Charge transfer with four strictly correlated electrons on 8 sites of a kagome lattice

A finite lattice model has four electrons, at most one per site. Along two unit vectors at 60°, the sites are A (3,0), B (3,1), C (0,2), D (1,2), E (2,2), F (3,2), G (1,3), H (3,3):

      A
       B
  C D E F
     G   H

The screened pair energy 120 exp(−r/5)/r is rounded to w = 98, 49, 40, 27, 22, 16 at squared distances r² = 1, 3, 4, 7, 9, 13. For 0 ≤ x ≤ 0.7 the mean occupations are ρ = A 0.2 + x, B 0.4, C 0.2 + x, D 0.4, E 0.5, F 0.6, G 0.7 − x, H 1 − x. A plan is a mixture of configurations (lists of occupied sites) with these means, and V(x) is the least mean repulsion of any plan.

The pair energies are
   B  C  D  E  F  G  H
A 98 27 40 49 40 27 22
B    27 49 98 98 40 40
C       98 40 22 49 16
D          98 40 98 27
E             98 98 49
F                49 98
G                   40

Lower bounds. For a potential u on the sites, let c be the least of repulsion minus summed u over the 70 configurations. Averaging over a plan gives V(x) ≥ c + Σ u_i ρ_i(x), a line of slope u_A + u_C − u_G − u_H. Each u below is optimal at the stated x, and a configuration that attains c is in brackets.
1. At x = 0, u = (11, 91, 0, 87, 158, 149, 100, 73) has c = 361 − 418 = −57 (AEFG) and Σuρ = 384.8 − 162x, so V ≥ 327.8 − 162x.
2. At x = 0.7, u = (73, 136, 54, 100, 109, 73, 38, 0) has c = 339 − 372 = −33 (ABCE) and Σuρ = 244.7 + 89x, so V ≥ 211.7 + 89x.
3. Lines 1 and 2 cross at x ≈ 0.46, where u = (19, 86, 0, 80, 93, 77, 31, 4) has c = 276 − 189 = 87 (ABDH) and Σuρ = 188.6 − 16x, so V ≥ 275.6 − 16x.
4. Lines 1 and 3 cross at x ≈ 0.36, where u = (11, 81, 0, 80, 147, 134, 85, 58) has c = 276 − 292 = −16 (ACEF) and Σuρ = 338 − 132x, so V ≥ 322 − 132x.
5. Lines 2 and 3 cross at x ≈ 0.61, where u = (64, 127, 45, 91, 100, 73, 38, 0) has c = 268 − 274 = −6 (ABCG) and Σuρ = 229.4 + 71x, so V ≥ 223.4 + 71x.
6. Lines 1 and 4 cross at x ≈ 0.19, where u = (14, 93, 0, 85, 155, 146, 94, 70) has c = 267 − 315 = −48 (ADFH) and Σuρ = 374.9 − 150x, so V ≥ 326.9 − 150x.
7. Lines 1 and 6 cross at x ≈ 0.08, where u = (15, 97, 0, 87, 158, 151, 96, 73) has c = 267 − 326 = −59 (ADFH) and Σuρ = 386.4 − 154x, so V ≥ 327.4 − 154x.
8. Lines 4 and 6 cross at x ≈ 0.27, where u = (11, 87, 0, 85, 152, 140, 91, 64) has c = 294 − 327 = −33 (ADFG) and Σuρ = 358.7 − 144x, so V ≥ 325.7 − 144x.
9. Lines 6 and 7 cross at x ≈ 0.13, where u = (15, 96, 0, 86, 157, 149, 95, 72) has c = 267 − 322 = −55 (ADFH) and Σuρ = 382.2 − 152x, so V ≥ 327.2 − 152x.
10. Lines 4 and 8 cross at x ≈ 0.31, where u = (11, 82, 0, 80, 147, 135, 86, 59) has c = 214 − 232 = −18 (ACFG) and Σuρ = 340.7 − 134x, so V ≥ 322.7 − 134x.

Upper bounds. At both ends, and wherever the highest line changes, a plan attains it:
x = 0: 0.2 AFGH + 0.2 BDGH + 0.2 BEGH + 0.2 CEFH + 0.1 DEFH + 0.1 DFGH costs 0.2·276 + 0.2·294 + 0.2·365 + 0.2·323 + 0.1·410 + 0.1·352 = 327.8.
Lines 1 and 7, x = 0.4/8 = 0.05: 0.3 BDGH + 0.25 CEFH + 0.2 AFGH + 0.1 BEGH + 0.1 DEFH + 0.05 AEFG costs 0.3·294 + 0.25·323 + 0.2·276 + 0.1·365 + 0.1·410 + 0.05·361 = 319.7.
Lines 7 and 9, x = 0.2/2 = 0.1: 0.3 BDGH + 0.3 CEFH + 0.1 ADFH + 0.1 AEFG + 0.1 AFGH + 0.1 BEGH costs 0.3·294 + 0.3·323 + 0.1·267 + 0.1·361 + 0.1·276 + 0.1·365 = 312.
Lines 9 and 6, x = 0.3/2 = 0.15: 0.3 BDGH + 0.25 CEFH + 0.15 AEFG + 0.1 ADFH + 0.1 AFGH + 0.1 BCEH costs 0.3·294 + 0.25·323 + 0.15·361 + 0.1·267 + 0.1·276 + 0.1·270 = 304.4.
Lines 6 and 8, x = 1.2/6 = 0.2: 0.2 ADFH + 0.2 BDGH + 0.2 CEFH + 0.1 AEFG + 0.1 AEGH + 0.1 BCEH + 0.1 BCFG costs 0.2·267 + 0.2·294 + 0.2·323 + 0.1·361 + 0.1·285 + 0.1·270 + 0.1·285 = 296.9.
Lines 8 and 10, x = 3/10 = 0.3: 0.3 BCEH + 0.2 ADFG + 0.2 ADFH + 0.1 AEGH + 0.1 BCFG + 0.1 CEFH costs 0.3·270 + 0.2·294 + 0.2·267 + 0.1·285 + 0.1·285 + 0.1·323 = 282.5.
Lines 10 and 4, x = 0.7/2 = 0.35: 0.4 BCEH + 0.2 ADFG + 0.2 ADFH + 0.1 ACFG + 0.05 AEFG + 0.05 CEFH costs 0.4·270 + 0.2·294 + 0.2·267 + 0.1·214 + 0.05·361 + 0.05·323 = 275.8.
Lines 4 and 3, x = 46.4/116 = 0.4: 0.4 BCEH + 0.2 ADFG + 0.2 ADFH + 0.1 ACEF + 0.1 ACFG costs 0.4·270 + 0.2·294 + 0.2·267 + 0.1·276 + 0.1·214 = 269.2.
Lines 3 and 5, x = 52.2/87 = 0.6: 0.5 ACEF + 0.2 ABDH + 0.2 BCDH + 0.1 ACFG costs 0.5·276 + 0.2·276 + 0.2·257 + 0.1·214 = 266.
Lines 5 and 2, x = 11.7/18 = 0.65: 0.5 ACEF + 0.15 ABDH + 0.15 BCDH + 0.1 ACDF + 0.05 ABCG + 0.05 ABCH costs 0.5·276 + 0.15·276 + 0.15·257 + 0.1·267 + 0.05·268 + 0.05·230 = 269.55.
x = 0.7: 0.4 ACEF + 0.2 ACDF + 0.1 ABCE + 0.1 ABCH + 0.1 ABDH + 0.1 BCDH costs 0.4·276 + 0.2·267 + 0.1·339 + 0.1·230 + 0.1·276 + 0.1·257 = 274.
Mixing neighbouring plans attains it in between, so V is exact throughout. Its greatest sag below its end-to-end chord is 27.86, and relative to that the largest gap was 55% with 2 lines, 18% with 3, 5.1% with 4 or 5, 1.6% with 6 or 7 and 0.30% with 8 or 9.

At a kink two potentials are optimal, so their difference stops a combination of counts n from fluctuating:
x | slope | in every optimal plan
0.05 | −162 → −154 | 3n(B) + 2n(A) + n(F) − 2n(G) = 1
0.1 | −154 → −152 | n(AC) − n(F) = 0
0.15 | −152 → −150 | n(C) − n(EH) − 2n(BF) = −3
0.2 | −150 → −144 | 2n(CD) + n(AEG) = 3
0.3 | −144 → −134 | n(AC) = 1
0.35 | −134 → −132 | n(ACDE) = 2
0.4 | −132 → −16 | 62n(A) + 59n(B) + 54n(CD) − 3n(F) = 113, and also n(AB) = 1
0.6 | −16 → 71 | 49n(AC) + 45n(B) + 15n(D) + 11n(EG) = 109, and also n(FH) = 1
0.65 | 71 → 89 | n(FGH) = 1
For any bias b between −132 and −16, V(x) − bx is least at x = 0.4.